Relaxation rate of a kinetically constrained three-state chain

In equilibrium the sites of an infinite chain independently hold 0, 1 or 2, with probabilities 1/3, 1/3 and 1/3. Site i is redrawn at rate 1 in the surroundings ·2 and at rate 2 in the surroundings ·1 (the dot is site i), and is frozen otherwise. Bound the generator's gap Δ.

All bounds are rounded outwards (lower ones down, upper ones up). The percentage width comes from the printed bounds.

Minus the generator is H = Σhᵢ, where hᵢ = g(1 − average over site i), and the rate g depends on the context, which is written with a dot for that site. A site with 1 on its right is always mobile, so that string can spread to free any site, and only constants are invariant.

On 2 free sites (in parentheses) between fixed ones, the nonzero blocks of H are
(00,01,02,10,11,12,20,21,22)1: [[4,−2,−2,0,0,0,0,0,0], [−2,8,−2,0,−2,0,0,−2,0], [−2,−2,6,0,0,−1,0,0,−1], [0,0,0,4,−2,−2,0,0,0], [0,−2,0,−2,8,−2,0,−2,0], [0,0,−1,−2,−2,6,0,0,−1], [0,0,0,0,0,0,4,−2,−2], [0,−2,0,0,−2,0,−2,8,−2], [0,0,−1,0,0,−1,−2,−2,6]]/3, characteristic polynomial x(x − 2)²(3x³ − 21x² + 42x − 20)², eigenvalues 0, 0.692 (×2), 2 (×2), 2.59 (×2), 3.71 (×2)
(00,01,02,10,11,12,20,21,22)2: [[2,−1,−1,0,0,0,0,0,0], [−1,6,−1,0,−2,0,0,−2,0], [−1,−1,4,0,0,−1,0,0,−1], [0,0,0,2,−1,−1,0,0,0], [0,−2,0,−1,6,−1,0,−2,0], [0,0,−1,−1,−1,4,0,0,−1], [0,0,0,0,0,0,2,−1,−1], [0,−2,0,0,−2,0,−1,6,−1], [0,0,−1,0,0,−1,−1,−1,4]]/3, characteristic polynomial x(x − 1)²(3x³ − 15x² + 21x − 7)², eigenvalues 0, 0.485 (×2), 1 (×2), 1.72 (×2), 2.79 (×2)
(01,11,21)0: [[4,−2,−2], [−2,4,−2], [−2,−2,4]]/3, eigenvalues 0, 2 (×2)
(02,12,22)0: [[2,−1,−1], [−1,2,−1], [−1,−1,2]]/3, eigenvalues 0, 1 (×2)

A short certificate, checked exactly, is M = 0.18{h₁,h₂} + 0.63{h₂,h₃} + 0.19{h₃,h₄} + 0.5{h₁,h₃} + 0.5{h₂,h₄} + {h₁,h₄} + ΣᵢΣ_P aᵢ(P) g(P) Pᵢ ≥ 0, where h = Σg(P) P, with one projector P for each context:
context | g | a₁, a₂, a₃, a₄ | g − Σa
·1 | 2 | 0.19, 0.77, 0.78, 0.17 | 0.09
·2 | 1 | 0.05, 0.4, 0.36, 0.1 | 0.09
The anticommutators have total weight 1 at each distance up to 3, as in H², and farther terms commute and have products ≥ 0. So the translates of M add up to at most H² − 0.09H, and Δ ≥ 0.09.

Upper bounds. A test function Σₓe^(ikx)uₓ gives Δ ≤ f/S, its Dirichlet form over its variance, per site. Below, [w] is 1 where the string w occurs and 0 elsewhere. For u = [000] at k = 0, f sums probability × rate × |change|² over one direction of each move that contributes: 00(1→0)1 1/81 × 2/3 × 1; 00(1→0)2 1/81 × 1/3 × 1; 00(2→0)1 1/81 × 2/3 × 1; 00(2→0)2 1/81 × 1/3 × 1. S is the Fourier sum of the covariances at all distances. The best few distinct bounds from each length of string, with k the best multiple of π/2 or π/3 for each u:
u | mean | covariance at distance 0, 1, … | k | S | f | Δ ≤
[0] | 1/3 | 2/9 | 0 | 2/9 | 2/9 | 1
[00] | 1/9 | 8/81, 2/81 | 0 | 4/27 | 2/27 | 1/2
[10] | 1/9 | 8/81, −1/81 | π | 10/81 | 2/27 | 3/5
[000] | 1/27 | 26/729, 8/729, 2/729 | 0 | 46/729 | 2/81 | 9/23
[100] | 1/27 | 26/729, −1/729, −1/729 | π/2 | 28/729 | 2/81 | 9/14
Optimizing u on 1, 2, 3, 4, 5 sites (2, 6, 18, 54, 162 parameters, 0.2 s) gives Δ ≤ 1, 0.486, 0.338, 0.274, 0.239.

Lower bounds. Let εₘ be the least nonzero level of m consecutive terms with the worst fixed boundary. Terms more than 1 apart commute, so their products are ≥ 0, and ‖h‖ ≤ 2. Squaring the block and adding its translates, as Knabe did, then gives Δ ≥ (mεₘ − 2)/(m − 1), which no length below makes positive. More flexibly, a semidefinite program makes Σᵢⱼhᵢhⱼ/(m − |i − j|) − γΣhᵢ/m + Y⊗1 − 1⊗Y ≥ 0 on the block, where Y acts on the excited states of m − 1 terms, within each class of strings that they connect. Over all translates Y cancels and only distant products are missing, so H² ≥ γH and Δ ≥ γ.
m | largest matrix | εₘ ≥ | that boundary | unknowns in Y | γ | seconds
2 | 9 | 0.4851 | …2 | 6 | fails (≈ −0.27) | 0.01
3 | 27 | 0.3375 | …2 | 78 | 0.0963 | 0.07
4 | 81 | 0.2731 | …2 | 780 | 0.133 | 0.5
5 | 243 | 0.2384 | …2 | 7260 | 0.144 | 77

What mattered at m = 4. Each version of that inequality is limited by a worst block state (uncertified), whose products at distance 0, 1, … add up to about the best γ, in units of its energy. With Y = 0 it has 14, 36, 38, 12% of its energy on successive terms (averaged over degenerate states), whereas Y forces equal shares.
version | % of its energy in the leading contexts | products by distance | γ
Y = 0 | ·1: 57, ·2: 43 | 1.573, −1.742, 0.095, 0.003 | none
no products beyond distance 1 | ·1: 51, ·2: 49 | 1.508, −1.575 | none
full | ·2: 52, ·1: 48 | 1.483, −1.447, 0.089, 0.008 | 0.133

So 0.144 ≤ Δ ≤ 0.239, a width of 40% of the upper bound.